Inner projections for two particles on a sphere around a magnetic monopole, with softened dipolar repulsion

Two charged particles on a sphere that is pierced evenly by one flux quantum have H = ½(π₁² + π₂²) + V, with V = 2/(1 + r³) along the chord r, for unit radius. The π are kinetic momenta, every Landau level is kept, and there is no Zeeman term. E is the lowest level with total angular momentum 0, whose states are spatially antisymmetric.

Bounds are rounded outwards (lower ones down, upper ones up). Gaps come from the printed numbers.

Write the state as f(r) times the free state in the lowest Landau level. On f, H = 1/2 + K + V, and means ⟨…⟩ have the weight r³ on [0, 2]. Here Krᵏ = ¼k(k + 4) rᵏ − k(k + 2) rᵏ⁻², so Kr² = −8 + 3r² and Kr³ = −15r + (21/4)r³. Its levels are 0, 3, 8, … ⟨Krᵏ⟩ = 0 and ⟨r⟩ = 8/5 give ⟨r²⟩ = 8/3, ⟨r³⟩ = 32/7, ⟨r⁴⟩ = 8, ⟨r⁵⟩ = 128/9, ⟨r⁶⟩ = 128/5, ⟨r⁷⟩ = 512/11, ⟨r⁸⟩ = 256/3 and ⟨r⁹⟩ = 2048/13.

Schwarz's inequality gives V ≥ |g⟩⟨g|/⟨g²/V⟩ for any g. Choosing g = (K − ε)f makes this weaker repulsion solvable: it lifts as many of K's levels above ε as the quadratic form G = ⟨fg⟩ + ⟨g²/V⟩ has negative directions. Try f = 1, with Kf = 0 and 1/V = (1 + r³)/2:
⟨(1 + r³)f²⟩ = ⟨1 + r³⟩ = 1 + 32/7 = 39/7.
So G = (39/14)ε² − ε, negative from 0 to 0.359. Hence E − 1/2 ≥ 0.358.

At ε = 0.433, one level must be lifted:
f = 1 + 0.24r² − 0.054r³
g = −2.353 + 0.81r + 0.61608r² − 0.260118r³
⟨fg⟩ ≈ ⟨−2.353 + 0.81r + 0.05136r² + 0.061344r³ + 0.1041192r⁴ − 0.09569664r⁵ + 0.014046372r⁶⟩ ≈ −0.808088
⟨g²/V⟩ ≈ ⟨2.7683045 − 1.90593r − 1.1215862r² + 3.879387r³ − 1.9268483r⁴ − 1.2818397r⁵ + 1.1449131r⁶ − 0.020918297r⁷ − 0.1602535r⁸ + 0.033830687r⁹⟩ ≈ 0.807658.
G ≈ −0.000430 < 0, so E − 1/2 ≥ 0.433. Bazley's projection on 1, 2, 4, 8 and 16 of K's eigenfunctions gives 0.358, 0.4248, 0.433388, 0.43341131 and 0.433411769.

Building f from the first n of 1, r², r³, …, with Rayleigh–Ritz in the same, encloses E − 1/2. Gaps are relative to V's shift of this level, about 0.433.
n | lower | upper | gap | time
2 | 0.4248 | 0.4343 | 2.2% | 10 ms
3 | 0.43324 | 0.43342 | 0.042% | 10 ms
4 | 0.433347 | 0.433415 | 0.016% | 20 ms
6 | 0.43341123 | 0.43341178 | 0.00013% | 30 ms
8 | 0.433411721 | 0.433411770 | 1.1×10⁻⁵% | 40 ms
So, with Bazley's lower bound, 0.933411769 ≤ E ≤ 0.933411770.